Four spins coupled to two boson modes

X and Z are Pauli matrices, a string is a product of them, and a₁ and a₂ annihilate bosons. Enclose the lowest eigenvalue E₀ of
  (a) H = Z₂Z₄ − X₁ − X₂ − 4X₃ − 4X₄ + 2a₁†a₁ + (a₁ + a₁†)(Z₁ + Z₂ + 2Z₃) + 4a₂†a₂ + (a₂ + a₂†)(Z₁ + Z₃ + Z₄)
  (b) H = −2Z₂Z₄ − 3X₁ − X₂ − 4X₃ − X₄ + a₁†a₁ + (a₁ + a₁†)(2Z₁ + Z₂ + 2Z₃) + a₂†a₂ + (a₂ + a₂†)(Z₁ + 2Z₃ + Z₄)
  (c) H = Z₂Z₄ − 3X₁ − 4X₂ − 3X₃ − X₄ + a₁†a₁ + (a₁ + a₁†)(2Z₁ + 2Z₂ + Z₃) + a₂†a₂ + (a₂ + a₂†)(2Z₁ + 2Z₃ + Z₄)
  (d) H = Z₂Z₄ − 3X₁ − X₂ − 2X₃ − 3X₄ + a₁†a₁ + (a₁ + a₁†)(2Z₁ + 2Z₂ + Z₃) + 2a₂†a₂ + (a₂ + a₂†)(Z₁ + Z₃ + 2Z₄)

Bounds are rounded outwards (lower ones down, upper ones up). Percentages come from the rounded numbers as printed.

(a) A mode of frequency ω that couples to a spin operator Q has ωa†a + (a + a†)Q = ω(a + Q/ω)†(a + Q/ω) − Q²/ω. The first term is nonnegative, and is dropped. Here Q²/ω is
  (Z₁ + Z₂ + 2Z₃)²/2 = 3 + Z₁Z₂ + 2Z₁Z₃ + 2Z₂Z₃, for a₁
  (Z₁ + Z₃ + Z₄)²/4 = 3/4 + (1/2)Z₁Z₃ + (1/2)Z₁Z₄ + (1/2)Z₃Z₄, for a₂
so H ≥ −15/4 + K, with K = Z₂Z₄ − X₁ − X₂ − 4X₃ − 4X₄ − Z₁Z₂ − (5/2)Z₁Z₃ − 2Z₂Z₃ − (1/2)Z₁Z₄ − (1/2)Z₃Z₄. On any set of mutually anticommuting strings P, Σ⟨P⟩² ≤ 1, because the operator Σ⟨P⟩P has the mean Σ⟨P⟩² and squares to that same number. These inequalities can be added with weights. The weighted sets
  4 × {X₁, Z₁Z₂}
  11 × {X₃, Z₁Z₃}
  4 × {X₂, Z₂Z₃}
  5 × {X₃, Z₂Z₃}
  3 × {X₄, Z₁Z₄}
  7 × {Z₂Z₄, X₄}
  3 × {X₄, Z₃Z₄}
add up to 7⟨Z₂Z₄⟩² + 4⟨X₁⟩² + 4⟨X₂⟩² + 16⟨X₃⟩² + 13⟨X₄⟩² + 4⟨Z₁Z₂⟩² + 11⟨Z₁Z₃⟩² + 9⟨Z₂Z₃⟩² + 3⟨Z₁Z₄⟩² + 3⟨Z₃Z₄⟩² ≤ 37. By Cauchy–Schwarz, with each squared coupling divided by its coefficient in that sum,
  ⟨K⟩² ≤ 37·(1/7 + 1/4 + 1/4 + 16/16 + 16/13 + 1/4 + (25/4)/11 + 4/9 + (1/4)/3 + (1/4)/3) = 1434305/9009,
so E₀ ≥ −16.3678.

For an upper bound, give the spins (⟨Z⟩, ⟨X⟩) = (−0.96, 0.28), (−0.96, 0.28), (−0.96, 0.28), (0, 1), so that ⟨Q⟩ is −3.84 for a₁ and −1.92 for a₂. A coherent state with a = −⟨Q⟩/ω adds −⟨Q⟩²/ω, and ⟨H⟩ = −0.28 − 0.28 − 4·0.28 − 4 − 0.5·14.7456 − 0.25·3.6864 = −13.9744.

Hence −16.3678 ≤ E₀ ≤ −13.9744, a gap of 17% of the trial energy's depth below the mean over all spin states with no bosons (at 0).

(b) Here Q²/ω is
  (2Z₁ + Z₂ + 2Z₃)²/1 = 9 + 4Z₁Z₂ + 8Z₁Z₃ + 4Z₂Z₃, for a₁
  (Z₁ + 2Z₃ + Z₄)²/1 = 6 + 4Z₁Z₃ + 2Z₁Z₄ + 4Z₃Z₄, for a₂
so H ≥ −15 + K, with K = −2Z₂Z₄ − 3X₁ − X₂ − 4X₃ − X₄ − 4Z₁Z₂ − 12Z₁Z₃ − 4Z₂Z₃ − 2Z₁Z₄ − 4Z₃Z₄. The weighted sets
  4 × {X₁, Z₁Z₂}
  5 × {X₁, Z₁Z₃}
  6 × {X₃, Z₁Z₃}
  2 × {X₂, Z₂Z₃}
  2 × {X₃, Z₂Z₃}
  2 × {X₄, Z₁Z₄}
  1 × {Z₂Z₄, X₂}
  1 × {Z₂Z₄, X₄}
  4 × {X₃, Z₃Z₄}
add up to 2⟨Z₂Z₄⟩² + 9⟨X₁⟩² + 3⟨X₂⟩² + 12⟨X₃⟩² + 3⟨X₄⟩² + 4⟨Z₁Z₂⟩² + 11⟨Z₁Z₃⟩² + 4⟨Z₂Z₃⟩² + 2⟨Z₁Z₄⟩² + 4⟨Z₃Z₄⟩² ≤ 27. By Cauchy–Schwarz,
  ⟨K⟩² ≤ 27·(4/2 + 9/9 + 1/3 + 16/12 + 1/3 + 16/4 + 144/11 + 16/4 + 4/2 + 16/4) = 9531/11,
so E₀ ≥ −44.4356.

For an upper bound, give the spins (⟨Z⟩, ⟨X⟩) = (−1, 0), (−1, 0), (−1, 0), (−1, 0), so that ⟨Q⟩ is −5 for a₁ and −4 for a₂. Then ⟨H⟩ = −2·(−1)·(−1) − 25 − 16 = −43.

Hence −44.4356 ≤ E₀ ≤ −43, a gap of 3.3% of the trial energy's depth below the mean over all spin states with no bosons (at 0).

(c) Here Q²/ω is
  (2Z₁ + 2Z₂ + Z₃)²/1 = 9 + 8Z₁Z₂ + 4Z₁Z₃ + 4Z₂Z₃, for a₁
  (2Z₁ + 2Z₃ + Z₄)²/1 = 9 + 8Z₁Z₃ + 4Z₁Z₄ + 4Z₃Z₄, for a₂
so H ≥ −18 + K, with K = Z₂Z₄ − 3X₁ − 4X₂ − 3X₃ − X₄ − 8Z₁Z₂ − 12Z₁Z₃ − 4Z₂Z₃ − 4Z₁Z₄ − 4Z₃Z₄. The weighted sets
  1 × {X₁, Z₁Z₂}
  7 × {X₂, Z₁Z₂}
  7 × {X₁, Z₁Z₃}
  5 × {X₃, Z₁Z₃}
  4 × {X₂, Z₂Z₃}
  1 × {X₁, Z₁Z₄}
  3 × {X₄, Z₁Z₄}
  1 × {Z₂Z₄, X₂}
  4 × {X₃, Z₃Z₄}
add up to ⟨Z₂Z₄⟩² + 9⟨X₁⟩² + 12⟨X₂⟩² + 9⟨X₃⟩² + 3⟨X₄⟩² + 8⟨Z₁Z₂⟩² + 12⟨Z₁Z₃⟩² + 4⟨Z₂Z₃⟩² + 4⟨Z₁Z₄⟩² + 4⟨Z₃Z₄⟩² ≤ 33. By Cauchy–Schwarz,
  ⟨K⟩² ≤ 33·(1 + 9/9 + 16/12 + 9/9 + 1/3 + 64/8 + 144/12 + 16/4 + 16/4 + 16/4) = 1210,
so E₀ ≥ −18 − 11√10 ≥ −52.7851.

For an upper bound, give the spins (⟨Z⟩, ⟨X⟩) = (−1, 0), (−0.96, 0.28), (−1, 0), (−1, 0), so that ⟨Q⟩ is −4.92 for a₁ and −5 for a₂. Then ⟨H⟩ = (−0.96)·(−1) − 4·0.28 − 24.2064 − 25 = −49.3664.

Hence −52.7851 ≤ E₀ ≤ −49.3664, a gap of 6.9% of the trial energy's depth below the mean over all spin states with no bosons (at 0).

(d) Here Q²/ω is
  (2Z₁ + 2Z₂ + Z₃)²/1 = 9 + 8Z₁Z₂ + 4Z₁Z₃ + 4Z₂Z₃, for a₁
  (Z₁ + Z₃ + 2Z₄)²/2 = 3 + Z₁Z₃ + 2Z₁Z₄ + 2Z₃Z₄, for a₂
so H ≥ −12 + K, with K = Z₂Z₄ − 3X₁ − X₂ − 2X₃ − 3X₄ − 8Z₁Z₂ − 5Z₁Z₃ − 4Z₂Z₃ − 2Z₁Z₄ − 2Z₃Z₄. The weighted sets
  8 × {X₁, Z₁Z₂}
  1 × {X₁, Z₁Z₃}
  4 × {X₃, Z₁Z₃}
  3 × {X₂, Z₂Z₃}
  1 × {X₃, Z₂Z₃}
  2 × {X₄, Z₁Z₄}
  1 × {Z₂Z₄, X₄}
  2 × {X₄, Z₃Z₄}
add up to ⟨Z₂Z₄⟩² + 9⟨X₁⟩² + 3⟨X₂⟩² + 5⟨X₃⟩² + 5⟨X₄⟩² + 8⟨Z₁Z₂⟩² + 5⟨Z₁Z₃⟩² + 4⟨Z₂Z₃⟩² + 2⟨Z₁Z₄⟩² + 2⟨Z₃Z₄⟩² ≤ 22. By Cauchy–Schwarz,
  ⟨K⟩² ≤ 22·(1 + 9/9 + 1/3 + 4/5 + 9/5 + 64/8 + 25/5 + 16/4 + 4/2 + 4/2) = 8558/15,
so E₀ ≥ −35.8859.

For an upper bound, give the spins (⟨Z⟩, ⟨X⟩) = (−1, 0), (−1, 0), (−0.96, 0.28), (−0.96, 0.28), so that ⟨Q⟩ is −4.96 for a₁ and −3.88 for a₂. Then ⟨H⟩ = (−1)·(−0.96) − 2·0.28 − 3·0.28 − 24.6016 − 0.5·15.0544 = −32.5688.

Hence −35.8859 ≤ E₀ ≤ −32.5688, a gap of 10% of the trial energy's depth below the mean over all spin states with no bosons (at 0).